Raising a lower bound a few operators at a time: 7 electrons in 5 orbitals of the methylperoxyl radical with its C–O2 bond stretched to 2.75 Å

The methylperoxyl radical (CH₃O₂, SMILES CO[O], with its heavy atoms numbered from the left), with its C–O2 bond stretched from 1.41 to 2.75 Å. Its heavy atoms lie in the xy plane. Bond lengths in Å: O2–O3 1.30. We keep 7 electrons in 5 atom-centred combinations of ROHF/cc-pVDZ orbitals of the doublet, and freeze the other 18. They are 1 = pz(O2), 2 = pz(O3), 3 = p(O3), 4 = p(C→O2), 5 = p(O2→C).

Let a_p and b_p remove an up and a down electron from orbital p, and E_pq = a_p†a_q + b_p†b_q. Then H = Σ h_pq E_pq + ½ Σ (pq|rs) (E_pq E_rs − δ_qr E_ps) is defined by these rounded integrals, with h_pq = h_qp and (pq|rs) = (qp|rs) = (rs|pq). Any others are set to zero. That can drop small repulsion integrals. With that and the rounding, this H is only a model of the active space. Energies are in millihartree.
h11 = −3415, h22 = −3380, h33 = −3357, h44 = −1521, h55 = −3384, h12 = −100, h34 = 11, h35 = −125, h45 = −21
(11|11) = 795, (11|22) = 365, (11|33) = 359, (11|44) = 216, (11|55) = 702, (22|22) = 825, (22|33) = 733, (22|44) = 164, (22|55) = 352, (33|33) = 804, (33|44) = 167, (33|55) = 356, (44|44) = 595, (44|55) = 240, (55|55) = 774
(12|12) = 3, (15|15) = 41, (23|23) = 41, (35|35) = 3, (45|45) = 5
(11|12) = −2, (11|45) = −14, (22|12) = −10, (22|45) = −2, (33|12) = −8, (33|35) = −2, (33|45) = −2, (44|34) = 8, (44|35) = −3, (44|45) = −11, (55|12) = −2, (55|45) = −13
(12|35) = 2, (15|23) = 3

E₀ is the lowest energy of this finite-basis H for N↑ = 4 up and N↓ = 3 down electrons. Write u_p = a_p†a_p and d_p = b_p†b_p for the occupations. ⟨H⟩ is linear in the moments, the expectation values of normal-ordered products, which make up the reduced density matrices (RDMs). As H is real, we can take the state to be real, so that a product and its adjoint have the same moment. Minimizing ⟨H⟩ over all values of the moments that meet a chosen set of necessary conditions is a semidefinite program, and gives a lower bound (the variational 2-RDM method, or bootstrap).

The N-representability conditions that we impose are:
- Sum rules: ⟨(N↑ − 4)X⟩ = ⟨(N↓ − 3)X⟩ = 0, where X is 1, a_p†a_q or b_p†b_q.
- Box bounds: a product of occupations has a moment between 0 and 1, and any other moment is within ±0.5.
- ⟨A†A⟩ ≥ 0 for each single operator A that is a product of one or two creators or annihilators.
- The square O†O has ⟨O†O⟩ ≥ 0 for every real combination O of the operators in a chosen basis, so that their moment matrix ⟨A†B⟩ is positive semidefinite. It has a block for each way of changing N↑ and N↓: a†a (with b†b and 1), a†b, b†a, aa, ba, bb, a†a†, a†b†, b†b†, a, b, a† and b†. Complete blocks give the P (pair), Q (hole pair) and G (particle–hole) conditions.

This H is small enough to diagonalize, so we do that first. To make a trial state, we take the main kets of the exact lowest state, and optimize and round their amplitudes. This trial state, which we don't normalize, gives an upper bound. In its kets, pq creates the singlet pair a_p†b_q† + a_q†b_p†, pp creates a_p†b_p†, and a lone p creates a_p†.
ψ = 50|11 33 45 2⟩ + 49|22 34 55 1⟩ − 33|11 34 55 2⟩ + 31|11 33 55 2⟩ − 29|22 33 45 1⟩ − 17|22 33 55 1⟩ − 12|11 24 33 5⟩ + 12|13 22 55 4⟩ + 10|11 33 44 2⟩ − 8|11 23 55 4⟩ − 7|15 22 33 4⟩ + 6|11 35 44 2⟩ − 6|22 35 44 1⟩ − 4|22 33 44 1⟩ − 3|22 44 55 1⟩
Its energy is U ≈ −13220.769. The orbitals hold 1.62, 1.38, 1.61, 0.93 and 1.45 electrons, each rounded separately. By the gap we mean U minus the lower bound, and by a gain or loss a rise or fall of the lower bound. We also solve with complete blocks beforehand, and use that bound and E₀ to judge our progress and decide when to stop.

We start from 86 operators, and add 6 by a quick search that, after each solve, takes the candidate with the highest estimated gain per operator. That gives this basis:
Complete blocks: a†a, bb, a†b†
Block a†b: a3†b4, a4†b4, a5†b4
Block b†b†: b1†b5†, b2†b3†, b2†b5†
The bound is then −13224.90.

At each step we look for single operators or small groups that would rule out the current minimizer, and shortlist them, mainly by cheap estimates that use ψ. We try each candidate by solving again, and keep the one that raises the bound most per operator. Those that we show or work through are picked afterwards: the winner, and a sample that favours large gains and violations. Choices are made before rounding, and ties or very near ties are broken arbitrarily. Gains, losses and computed bounds follow from the rounded gaps, so a very small gain or loss shows as zero. Moments, matrix entries, weights and other diagnostics are each rounded from unrounded values, so they can disagree in the last digits, or show as zero when small. Numbers are computed in floating point unless they are called proved. Proved bounds are rounded outwards, and the windows between them come from the printed numbers. By the minimizer we mean the optimal moments, taken near their analytic centre if they aren't unique.

The dual solution is a certificate: it writes ⟨H⟩ as the bound plus nonnegative terms, such as weighted squares. A term's slack is its value in ψ, so the slacks add up to the gap and show where the bound, or ψ, falls short. In a tight certificate, an operator's square can therefore have a large weight only if the operator nearly annihilates ψ. A certificate's split into squares isn't unique, so squares that we quote in different places can come from different splits. If a square averages to −v at the minimizer, forcing it up to zero should raise the bound by about kv²/2, where k is its stiffness. A new operator often gains more than that, since it allows other squares too. One extra solve gives the stiffness of every square: 1/k = gᵀ(∇²Φ)⁻¹g, where g is the gradient of that average with respect to the independent moments, and Φ = −μ Σ log det is the interior-point solver's barrier, summed over the blocks and scalar inequalities, at the central path's point with μ = gap/200.

Step 1. The gap is 4.13. We try 19 candidates, and show 8.
Terms with most slack, taking at most one from each block: the square of d5 − 0.9 u2 + 0.85 d1 − 0.84 u3 + … with weight 219 has 1.3; the square of a3†b4 − 0.86 a5†b4 − 0.26 a4†b4 with weight 147 has 0.39.
(a) The minimizer has ⟨u4b4†b5⟩ = 0.085 (0.064 in ψ; coefficient −22 in ⟨H⟩, counting every term with this moment), ⟨u4d3⟩ = 0.39, ⟨u4d4⟩ = 0.0195, ⟨u4d5⟩ = 0.39, ⟨u4b3†b4⟩ = −0.040 and ⟨u4b3†b5⟩ = 0.06. For O = b4a4 − 0.2 b5a4 + 0.1 b3a4,
⟨O†O⟩ = ⟨u4d4⟩ + 0.04⟨u4d5⟩ + 0.01⟨u4d3⟩ − 0.4⟨u4b4†b5⟩ + 0.2⟨u4b3†b4⟩ − 0.04⟨u4b3†b5⟩ = 0.0195 + 0.0156 + 0.0039 − 0.0340 − 0.0080 − 0.0024 = −0.0054, against 0.0019 in ψ.
Adding b3a4, b4a4 and b5a4 would give the enlarged matrix the lowest eigenvalue −0.0055, whose eigenvector's square has stiffness 15000, which suggests a gain of 0.23. They gain 0.29.
(b) The minimizer has ⟨d4⟩ = 0.47 (0.56 in ψ). For A = a5†b4, B = a4†b4 and C = a4†b5,
⟨A†A⟩ = ⟨d4⟩ − ⟨u5d4⟩ = 0.01436
⟨A†B⟩ = −⟨d4a4†a5⟩ = −0.0801, ⟨B†B⟩ = ⟨d4⟩ − ⟨u4d4⟩ = 0.447
⟨A†C⟩ = −⟨a4†b4†b5a5⟩ = −0.0136, ⟨B†C⟩ = ⟨b4†b5⟩ − ⟨u4b4†b5⟩ = 0.137, ⟨C†C⟩ = ⟨d5⟩ − ⟨u4d5⟩ = 0.27
So O = A + 0.2B − 0.05C has ⟨O†O⟩ = −0.00051, against 0.0017 in ψ.
Adding a4†b5 would give eigenvalue −0.00059 and stiffness 400000, so we expect 0.07. It gains 0.09.
(c) The minimizer has ⟨d1⟩ = 0.684 (0.64 in ψ), ⟨d2⟩ = 0.453 (0.39 in ψ), ⟨d3⟩ = 0.729, ⟨d5⟩ = 0.667, ⟨d1d3⟩ = 0.542, ⟨d2d5⟩ = 0.348 and ⟨b1†b3†b5b2⟩ = 0.192. For O = b1†b3† − 0.8 b2†b5†,
⟨O†O⟩ = [1 − ⟨d1⟩ − ⟨d3⟩ + ⟨d1d3⟩] + 0.64[1 − ⟨d2⟩ − ⟨d5⟩ + ⟨d2d5⟩] − 1.6⟨b1†b3†b5b2⟩ = 0.129 + 0.146 − 0.307 = −0.032, against 0.0005 in ψ.
Adding b1†b3† would give eigenvalue −0.022 and stiffness 4000, so we expect 1.0. It gains 0.96.
Gains from other candidates: a1†b2 → 0.03; a1†b4 and a2†b4 → 0.57; a2†b2 → 0.02; a2†b4 and a2†b5 → 0.29; b2†b4† → 0.03.
We keep b1†b3†, which puts a pair into pz(O2) and p(O3). To see why b1†b3† and b2†b5† go together, note that b1†b3†|22 34 55 1⟩ = b2†b5†|11 33 45 2⟩. These kets have amplitudes 49 and 50 in ψ, so they cancel in b1†b3† − 0.98 b2†b5†. Its square averages to 0.011 in ψ, against 0.16 for b1†b3† alone. The new certificate has b1†b3† in the square of b1†b3† + 0.68 b1†b5† − 0.61 b2†b5† − 0.23 b2†b3†, with weight 51, and its cross terms with b1†b3† supply −70 of the coefficient −250 of ⟨b3†b5⟩ in ⟨H⟩.

Step 2. The gap is 3.17. We try 19 candidates, and show 8.
The minimizer has ⟨d5⟩ = 0.681 (0.664 in ψ) and ⟨d5b3†b4⟩ = −0.176 (−0.159 in ψ; coefficient 0 in ⟨H⟩). For A = b3†b5† and B = b4†b5†,
⟨A†A⟩ = 1 − ⟨d3⟩ − ⟨d5⟩ + ⟨d3d5⟩ = 0
⟨A†B⟩ = −⟨b3†b4⟩ + ⟨d5b3†b4⟩ = −0.022, ⟨B†B⟩ = 1 − ⟨d4⟩ − ⟨d5⟩ + ⟨d4d5⟩ = 0.042
So O = A + 0.4B has ⟨O†O⟩ = −0.011, against 0.0020 in ψ.
Adding b3†b5† and b4†b5† would give eigenvalue −0.0095 and stiffness 3200, so we expect 0.14. They gain 0.24, though neither helps alone.
Other candidates:
add | lowest eigenvector of the enlarged matrix | eigenvalue −v | eigenvector's square in ψ | k | kv²/2 | gain
a2†b2 | 0.8 a3†b4 − 0.5 a5†b4 − 0.2 a2†b2 − 0.2 a4†b4 | −0.0020 | 0.0016 | 1300 | <0.01 | 0.02
a3†b5 | a3†b4 − 0.2 a3†b5 + 0.04 a5†b4 − 0.03 a4†b4 | −0.0031 | 0.00069 | 10000 | 0.05 | 0.13
a4†b3 | 0.7 a3†b4 − 0.6 a5†b4 − 0.2 a4†b4 − 0.05 a4†b3 | −0.00073 | 0.0017 | 290000 | 0.08 | 0.12
a1†a5†, a2†a3† | 0.7 a1†a5† + 0.7 a2†a3† | −0.010 | 0 | 6900 | 0.35 | 0.39
a1†a5†, a2†a3†, a2†a4† | 0.7 a2†a3† − 0.6 a2†a4† + 0.4 a1†a5† | −0.017 | 0 | 4100 | 0.59 | 0.71
a2†a3†, a2†a4† | 0.7 a2†a3† − 0.7 a2†a4† | −0.013 | 0 | 3200 | 0.27 | 0.30
a3†a5†, a4†a5† | 0.7 a3†a5† + 0.7 a4†a5† | −0.017 | 0 | 1800 | 0.26 | 0.26
We keep a1†a5†, a2†a3† and a2†a4†.

Step 3. The gap is 2.461. We try 20 candidates, and show 11.
Slack in each block or other part of the certificate, leaving out any that rounds to zero: a†a 1.65, a†b 0.34, a†b† 0.37, b†b† 0.10.
Terms with most slack: the square of d4 − 0.86 u2 + 0.82 d5 − 0.75 u3 + … with weight 253 has 1.0; the square of a3†b4 − 0.87 a5†b4 − 0.25 a4†b4 with weight 143 has 0.30.
(a) The minimizer has ⟨d5b3†b4⟩ = −0.177 (−0.159 in ψ; coefficient 0 in ⟨H⟩) and ⟨d5⟩ = 0.680 (0.664 in ψ). For A = b3†b5†, B = b4†b5† and C = b3†b4†,
⟨A†A⟩ = 1 − ⟨d3⟩ − ⟨d5⟩ + ⟨d3d5⟩ = 0
⟨A†B⟩ = −⟨b3†b4⟩ + ⟨d5b3†b4⟩ = −0.020, ⟨B†B⟩ = 1 − ⟨d4⟩ − ⟨d5⟩ + ⟨d4d5⟩ = 0.036
⟨A†C⟩ = −⟨b4†b5⟩ + ⟨d3b4†b5⟩ = 0.004, ⟨B†C⟩ = ⟨b3†b5⟩ − ⟨d4b3†b5⟩ = 0.033, ⟨C†C⟩ = 1 − ⟨d3⟩ − ⟨d4⟩ + ⟨d3d4⟩ = 0.04
So O = A + 0.7B − 0.5C has ⟨O†O⟩ = −0.027, against 0.0014 in ψ.
Adding b3†b4†, b3†b5† and b4†b5† would give eigenvalue −0.017 and stiffness 1200, so we expect 0.17. They gain 0.226, though none of them helps alone.
(b) The minimizer has ⟨u2u5⟩ = 0.744 (0.776 in ψ) and ⟨u1u3⟩ = 0.820 (0.850 in ψ). For A = a1†a3† and B = a2†a5†,
⟨A†A⟩ = 1 − ⟨u1⟩ − ⟨u3⟩ + ⟨u1u3⟩ = 0
⟨A†B⟩ = ⟨a1†a3†a5a2⟩ = 0.007, ⟨B†B⟩ = 1 − ⟨u2⟩ − ⟨u5⟩ + ⟨u2u5⟩ = 0
So O = A − B has ⟨O†O⟩ = −0.014, against 0 in ψ.
Adding a1†a3† and a2†a5† would give eigenvalue −0.0095 and stiffness 4000, so we expect 0.18. They gain 0.367, and separately they gain 0.096 and 0.044.
Gains from other candidates: a1†b2 → 0.007; a1†b4 and a2†b4 → 0.208; a3†b3 → 0.053; a3†b5 → 0.098; a1†a3† and a1†a4† → 0.336; a1†a4† → 0.176; a2†a5† → 0.044; b1†b4† → 0.074; b2†b4† → 0.066.
We keep a1†a3† and a2†a5†. The new certificate has a1†a3† in the square of a1†a3† + 0.08 a2†a3† − 0.06 a2†a5† − 0.05 a1†a5† + …, with weight 366, and its cross terms with a1†a3† supply −57 of the coefficient −200 of ⟨a1†a2⟩ in ⟨H⟩.

Step 4. The gap is 2.094. We try 18 candidates.
The off-diagonal moments that lower the minimizer's energy most, relative to ψ, are ⟨a1†a2⟩ = 0.020 (0.012 in ψ; coefficient −200 in ⟨H⟩), ⟨a3†a5⟩ = 0.1472 (0.1437 in ψ; coefficient −250 in ⟨H⟩) and ⟨a2†b3†b2a3⟩ = −0.019 (−0.013 in ψ; coefficient 82 in ⟨H⟩).
As a check, we then solve for each operator not yet in block a†b, with these gains: a1†b1 → 0.010; a1†b2 → 0.006; a1†b3 → 0.000; a1†b4 → 0.000; a1†b5 → 0.000; a2†b1 → 0.010; a2†b2 → 0.005; a2†b3 → 0.000; a2†b4 → 0.000; a2†b5 → 0.000; a3†b1 → 0.000; a3†b2 → 0.000; a3†b3 → 0.052; a3†b5 → 0.101; a4†b1 → 0.000; a4†b2 → 0.000; a4†b3 → 0.057; a4†b5 → 0.007; a5†b1 → 0.000; a5†b2 → 0.000; a5†b3 → 0.116; a5†b5 → 0.012.
And for each not yet in block a†a†: a1†a2† → 0.000; a1†a4† → 0.108; a3†a4† → 0.000; a3†a5† → 0.000; a4†a5† → 0.000.
And for each not yet in block b†b†: b1†b2† → 0.000; b1†b4† → 0.048; b2†b4† → 0.048; b3†b4† → 0.000; b3†b5† → 0.000; b4†b5† → 0.000.
The best of these is also the best of our candidates. We keep a5†b3, which moves an electron from p(O3) to p(O2→C) and flips its spin.

Step 5. The gap is 1.978. We try 17 candidates, and show 6.
The minimizer has ⟨d4⟩ = 0.530 (0.560 in ψ). For A = a2†b4 and B = a2†b5,
⟨A†A⟩ = ⟨d4⟩ − ⟨u2d4⟩ = 0
⟨A†B⟩ = ⟨b4†b5⟩ − ⟨u2b4†b5⟩ = 0.0070, ⟨B†B⟩ = ⟨d5⟩ − ⟨u2d5⟩ = 0.009
So O = A − 0.6B has ⟨O†O⟩ = −0.0052, against 0.0015 in ψ.
Adding a2†b4 and a2†b5 would give eigenvalue −0.0039 and stiffness 2800, so we expect 0.021. They gain 0.064, though neither helps alone.
Other candidates:
add | eigenvector | −v | in ψ | k | kv²/2 | gain
a1†b2 | 0.8 a5†b4 − 0.5 a3†b4 + 0.2 a1†b2 + 0.2 a4†b4 + … | −0.00059 | 0.00046 | 1200 | <0.001 | 0.000
a3†b5 | a3†b4 − 0.2 a3†b5 − 0.09 a5†b4 − 0.05 a4†b4 + … | −0.0017 | 0.00059 | 9900 | 0.014 | 0.051
b3a4, b4a4, b5a4 | b4a4 − 0.2 b5a4 + 0.1 b3a4 | −0.0020 | 0.0022 | 17000 | 0.034 | 0.048
a1†a4† | 0.7 a1†a4† − 0.5 a2†a3† + 0.4 a1†a5† − 0.3 a2†a5† + … | −0.0049 | 0 | 4000 | 0.048 | 0.105
b3†b4†, b3†b5†, b4†b5† | 0.7 b3†b5† + 0.5 b4†b5† − 0.4 b3†b4† | −0.015 | 0.0008 | 1300 | 0.15 | 0.169
We keep a1†a4†, which puts a pair into pz(O2) and p(C→O2).

Step 6. The gap is 1.873. We try 17 candidates, and show 7.
(a) The minimizer has ⟨d4⟩ = 0.538 (0.560 in ψ). For A = a3†b4 and B = a3†b5,
⟨A†A⟩ = ⟨d4⟩ − ⟨u3d4⟩ = 0.0056
⟨A†B⟩ = ⟨b4†b5⟩ − ⟨u3b4†b5⟩ = 0.0310, ⟨B†B⟩ = ⟨d5⟩ − ⟨u3d5⟩ = 0.132
So O = A − 0.2B has ⟨O†O⟩ = −0.0015, against 0.00082 in ψ.
Adding a3†b5 would give eigenvalue −0.0023 and stiffness 7400, so we expect 0.020. It gains 0.067.
(b) The minimizer has ⟨d4⟩ = 0.538 (0.560 in ψ). For A = a5†b4, B = a4†b4 and C = a2†b2,
⟨A†A⟩ = ⟨d4⟩ − ⟨u5d4⟩ = 0.01434
⟨A†B⟩ = −⟨d4a4†a5⟩ = −0.0861, ⟨B†B⟩ = ⟨d4⟩ − ⟨u4d4⟩ = 0.518
⟨A†C⟩ = −⟨a2†b4†b2a5⟩ = 0.0112, ⟨B†C⟩ = −⟨a2†b4†b2a4⟩ = −0.052, ⟨C†C⟩ = ⟨d2⟩ − ⟨u2d2⟩ = 0.022
So O = A + 0.15B − 0.1C has ⟨O†O⟩ = −0.00030, against 0.00015 in ψ.
Adding a2†b2 would give eigenvalue −0.00031 and stiffness 4000, so we expect less than 0.001. It gains 0.002.
(c) The minimizer has ⟨d5b3†b4⟩ = −0.181 (−0.159 in ψ; coefficient 0 in ⟨H⟩). For A = b3†b5† and B = b4†b5†,
⟨A†A⟩ = 1 − ⟨d3⟩ − ⟨d5⟩ + ⟨d3d5⟩ = 0
⟨A†B⟩ = −⟨b3†b4⟩ + ⟨d5b3†b4⟩ = −0.016, ⟨B†B⟩ = 1 − ⟨d4⟩ − ⟨d5⟩ + ⟨d4d5⟩ = 0.023
So O = A + 0.5B has ⟨O†O⟩ = −0.010, against 0.0032 in ψ.
Adding b3†b5† and b4†b5† would give eigenvalue −0.0080 and stiffness 2400, so we expect 0.077. They gain 0.119, though neither helps alone.
Gains from other candidates: b3a4, b4a4 and b5a4 → 0.064; b1†b4† → 0.032; b2†b4† → 0.030; b3†b4†, b3†b5† and b4†b5† → 0.153.
We keep a3†b5, which moves an electron from p(O2→C) to p(O3) and flips its spin.

Step 7. The gap is 1.806. We try 15 candidates, and show 8.
Terms with most slack: the square of d4 − 0.85 u2 + 0.79 d5 − 0.74 u3 + … with weight 258 has 0.83.
add | eigenvector | −v | in ψ | k | kv²/2 | gain
a1†b4, a2†b4, a2†b5 | 0.8 a2†b4 − 0.6 a2†b5 − 0.3 a1†b4 | −0.0081 | 0.0013 | 4100 | 0.13 | 0.346
a2†b4, a2†b5 | 0.8 a2†b4 − 0.6 a2†b5 | −0.0073 | 0.0013 | 4200 | 0.11 | 0.296
a4†b5 | a3†b4 − 0.1 a4†b4 − 0.1 a5†b4 + 0.04 a4†b5 + … | −0.00033 | 0.00048 | 600000 | 0.033 | 0.047
a5†b5 | 0.9 a3†b4 − 0.2 a5†b5 − 0.2 a4†b4 + 0.1 a5†b3 + … | −0.0017 | 0.0014 | 14000 | 0.020 | 0.063
b1†b4† | 0.7 b1†b3† + 0.6 b1†b5† − 0.4 b2†b5† + 0.07 b1†b4† + … | −0.00050 | 0.00016 | 99000 | 0.012 | 0.027
b2†b4† | 0.7 b1†b5† + 0.7 b1†b3† + 0.3 b2†b3† − 0.06 b2†b4† + … | −0.00053 | 0.00034 | 80000 | 0.011 | 0.027
b3†b4†, b3†b5†, b4†b5† | 0.7 b3†b5† + 0.5 b4†b5† − 0.4 b3†b4† | −0.013 | 0.0008 | 1500 | 0.13 | 0.144
b3†b5†, b4†b5† | 0.9 b3†b5† + 0.4 b4†b5† | −0.0074 | 0.0024 | 2800 | 0.077 | 0.116
We keep a2†b4 and a2†b5. The new certificate has a2†b5 in the square of a2†b4 − 0.13 a2†b5, with weight 236.

Step 8. The gap is 1.510. We try 24 candidates, and show 6.
Slack by part: a†a 1.11, a†b 0.13, a†b† 0.19, b†b† 0.08.
add | eigenvector | −v | in ψ | k | kv²/2 | gain
a1†b2 | 0.9 a5†b4 − 0.4 a1†b2 + 0.2 a4†b4 + 0.09 a5†b3 + … | −0.0016 | 0.0016 | 950 | 0.001 | 0.011
a1†b4 | 0.8 a1†b4 − 0.6 a2†b4 + 0.2 a2†b5 | −0.0010 | 0.00024 | 44000 | 0.022 | 0.050
a2†b3 | a2†b4 − 0.2 a2†b3 + 0.2 a2†b5 | −0.00027 | 0.00018 | 32000 | 0.001 | 0.006
b1†b4† | 0.8 b1†b3† − 0.6 b2†b5† + 0.2 b1†b4† + 0.1 b2†b3† + … | −0.0016 | 0.0012 | 12000 | 0.015 | 0.030
b3†b4†, b3†b5†, b4†b5† | 0.7 b3†b5† + 0.5 b4†b5† − 0.4 b3†b4† | −0.013 | 0.0007 | 1200 | 0.10 | 0.096
b3†b5†, b4†b5† | 0.9 b3†b5† + 0.4 b4†b5† | −0.0048 | 0.0019 | 2800 | 0.032 | 0.043
We keep a1†b4, which moves an electron from p(C→O2) to pz(O2) and flips its spin. The new certificate has a1†b4 in the square of a1†b4 − 0.27 a2†b4 + 0.06 a2†b5, with weight 209.

Step 9. The gap is 1.460. We try 25 candidates, and show 10.
(a) The minimizer has ⟨d5b3†b4⟩ = −0.179 (−0.159 in ψ; coefficient 0 in ⟨H⟩) and ⟨d3b4†b5⟩ = 0.237 (0.224 in ψ; coefficient −4 in ⟨H⟩). For A = b3†b5†, B = b4†b5† and C = b3†b4†,
⟨A†A⟩ = 1 − ⟨d3⟩ − ⟨d5⟩ + ⟨d3d5⟩ = 0
⟨A†B⟩ = −⟨b3†b4⟩ + ⟨d5b3†b4⟩ = −0.011, ⟨B†B⟩ = 1 − ⟨d4⟩ − ⟨d5⟩ + ⟨d4d5⟩ = 0.020
⟨A†C⟩ = −⟨b4†b5⟩ + ⟨d3b4†b5⟩ = 0.009, ⟨B†C⟩ = ⟨b3†b5⟩ − ⟨d4b3†b5⟩ = 0.021, ⟨C†C⟩ = 1 − ⟨d3⟩ − ⟨d4⟩ + ⟨d3d4⟩ = 0.024
So O = A + 0.7B − 0.6C has ⟨O†O⟩ = −0.025, against 0.0012 in ψ.
Adding b3†b4†, b3†b5† and b4†b5† would give eigenvalue −0.014 and stiffness 1100, so we expect 0.11. They gain 0.097, though none of them helps alone.
(b) The minimizer has ⟨d4⟩ = 0.556 (0.560 in ψ) and ⟨b4†b5⟩ = 0.228 (0.224 in ψ; coefficient −42 in ⟨H⟩). For A = a1†b4, B = a1†b5 and C = a2†b5,
⟨A†A⟩ = ⟨d4⟩ − ⟨u1d4⟩ = 0
⟨A†B⟩ = ⟨b4†b5⟩ − ⟨u1b4†b5⟩ = 0.0018, ⟨B†B⟩ = ⟨d5⟩ − ⟨u1d5⟩ = 0.0112
⟨A†C⟩ = −⟨a1†b5†b4a2⟩ = −0.0002, ⟨B†C⟩ = −⟨d5a1†a2⟩ = −0.0079, ⟨C†C⟩ = ⟨d5⟩ − ⟨u2d5⟩ = 0.0064
So O = A − 0.5B − 0.5C has ⟨O†O⟩ = −0.0012, against 0.00027 in ψ.
Adding a1†b5 would give eigenvalue −0.0011 and stiffness 29000, so we expect 0.018. It gains 0.046.
Gains from other candidates: a1†b1 → 0.026; a1†b2 → 0.005; a2†b2 → 0.035; a2†b3 → 0.010; a5†b2 → 0.005; a1†a2† and a3†a5† → 0.005; b1†b4† → 0.029; b2†b4† → 0.018.
We keep a1†b5, which moves an electron from p(O2→C) to pz(O2) and flips its spin. The operator a1†b5 + a2†b5 puts an electron into the combination of orbitals φ1 + φ2 (where φ_p is orbital p), which already holds 1.00 up electrons. So its square averages to only 0.0011 in ψ, against 0.010 for a1†b5 alone. The new certificate has a1†b5 in the square of a1†b4 − 0.24 a2†b4 − 0.11 a1†b5 − 0.04 a2†b5, with weight 202, and its cross terms with a1†b5 supply −1.7 of the coefficient −4 of ⟨d5a1†a2⟩ in ⟨H⟩.

Step 10. The gap is 1.414. We try 24 candidates, and show 8.
(a) The minimizer has ⟨b3†b4⟩ = −0.168 (−0.159 in ψ; coefficient 22 in ⟨H⟩) and ⟨b4†b5⟩ = 0.228 (0.224 in ψ; coefficient −42 in ⟨H⟩). For A = a5†b4, B = a5†b3 and C = a5†b5,
⟨A†A⟩ = ⟨d4⟩ − ⟨u5d4⟩ = 0.01436
⟨A†B⟩ = ⟨b3†b4⟩ − ⟨u5b3†b4⟩ = −0.0335, ⟨B†B⟩ = ⟨d3⟩ − ⟨u5d3⟩ = 0.197
⟨A†C⟩ = ⟨b4†b5⟩ − ⟨u5b4†b5⟩ = 0.0417, ⟨B†C⟩ = ⟨b3†b5⟩ − ⟨u5b3†b5⟩ = 0.0098, ⟨C†C⟩ = ⟨d5⟩ − ⟨u5d5⟩ = 0.202
So O = A + 0.2B − 0.2C has ⟨O†O⟩ = −0.00054, against 0.0013 in ψ.
Adding a5†b5 would give eigenvalue −0.00077 and stiffness 62000, so we expect 0.018. It gains 0.049.
(b) The minimizer has ⟨a1†b4†b2a5⟩ = 0.013 (0.009 in ψ; coefficient 0 in ⟨H⟩) and ⟨d4a4†a5⟩ = 0.088 (0.081 in ψ; coefficient −22 in ⟨H⟩). For A = a5†b4, B = a1†b2 and C = a4†b4,
⟨A†A⟩ = ⟨d4⟩ − ⟨u5d4⟩ = 0.0144
⟨A†B⟩ = −⟨a1†b4†b2a5⟩ = −0.0130, ⟨B†B⟩ = ⟨d2⟩ − ⟨u1d2⟩ = 0.013
⟨A†C⟩ = −⟨d4a4†a5⟩ = −0.0876, ⟨B†C⟩ = −⟨a1†b4†b2a4⟩ = 0.059, ⟨C†C⟩ = ⟨d4⟩ − ⟨u4d4⟩ = 0.54
So O = A + 0.4B + 0.1C has ⟨O†O⟩ = −0.0013, against 0.00052 in ψ.
Adding a1†b2 would give eigenvalue −0.0019 and stiffness 740, so we expect 0.001. It gains 0.009.
Gains from other candidates: a1†b1 → 0.024; a1†b3 → 0.005; a2†b2 → 0.016; a2†b3 → 0.003; a5†b1 → 0.015; b3†b4†, b3†b5† and b4†b5† → 0.092.
We keep a5†b5, which flips the spin in p(O2→C). The operator a5†b5 + 1.3 a3†b5 puts an electron into the combination of orbitals φ5 + 1.3φ3, which already holds 0.97 up electrons. So its square averages to only 0.068 in ψ, against 0.20 for a5†b5 alone. The new certificate has a5†b5 in the square of a5†b4 + 0.17 a3†b4 + 0.12 a4†b4 − 0.07 a5†b5 − 0.05 a3†b5 + …, with weight 163, and its cross terms with a5†b5 supply −22 of the coefficient −42 of ⟨b4†b5⟩ in ⟨H⟩.

With 14 operators added, the bound is −13222.134 and the gap is 1.365. We stop here, because little is left to gain in this way.

To judge what completing one block would gain, we can add up kv²/2 over the negative eigenvectors that it would have at the last minimizer:
block | lowest eigenvalue | Σ kv²/2 | gain
a†b | −0.0071 | 0.034 | 0.163
b†a | 0.0046 | 0 | 0.000
aa | 0.057 | 0 | 0.000
ba | −0.00020 | 0.002 | 0.003
a†a† | −0.0040 | 0.004 | 0.004
b†b† | −0.016 | 0.16 | 0.242
Completing every block, which gives all of P, Q and G, would leave a gap of 0.950. Adding the T1 and T2 conditions as well, ⟨O†O + OO†⟩ ≥ 0 for every cubic O, would leave 0.569.

To see which of the first 9 choices still matter, we take each out of the final basis in turn:
operators | gain when added | loss if removed now
b1†b3† | 0.96 | 0.573
a1†a5†, a2†a3†, a2†a4† | 0.71 | 0.538
a1†a3†, a2†a5† | 0.367 | 0.243
a5†b3 | 0.116 | 0.064
a1†a4† | 0.105 | 0.147
a3†b5 | 0.067 | 0.427
a2†b4, a2†b5 | 0.296 | 0.355
a1†b4 | 0.050 | 0.079
a1†b5 | 0.046 | 0.063

The sum-of-squares certificate for the conditions that we chose, rounded to rational numbers and verified in exact arithmetic, proves E₀ ≥ −13222.134. These are some of its main squares:
weight | operator | slack
257 | u2 − 0.97 d5 − 0.97 d1 + 0.92 u3 + … | 0.60
171 | d4 + 0.98 u4 + 0.27 b5†b4 − 1.12 + … | 0.30
169 | a5†b1† + 0.56 a3†b1† + 0.23 a3†b2† + 0.12 a4†b1† + … | 0.005
104 | a3†b2† + 0.76 a5†b2† − 0.4 a3†b1† − 0.16 a4†b1† + … | 0.01
85 | b2†b3† + 0.9 b2†b5† + 0.72 b1†b5† − 0.06 b1†b3† | 0.01
52 | b3†b2 + 0.99 b5†b2 + 0.53 b5†b1 + 0.29 b3†b1 + … | 0.06
Note that a5†b1†|22 33 45 1⟩ = a3†b1†|22 34 55 1⟩ and a5†b1†|15 22 33 4⟩ = −a3†b1†|22 34 55 1⟩. In ψ, |22 33 45 1⟩, |15 22 33 4⟩ and |22 34 55 1⟩ have amplitudes −29, −7 and 49, so they cancel in a5†b1† + 0.45 a3†b1†. Its square averages to 0.0034 in ψ, against 0.036 for a5†b1† alone.

With the trial state, we have proved −13222.134 ≤ E₀ ≤ −13220.768, a window of 1.366. Our earlier diagonalization gave E₀ ≈ −13221.338, so the lower bound is off by 0.796 and the upper by 0.570.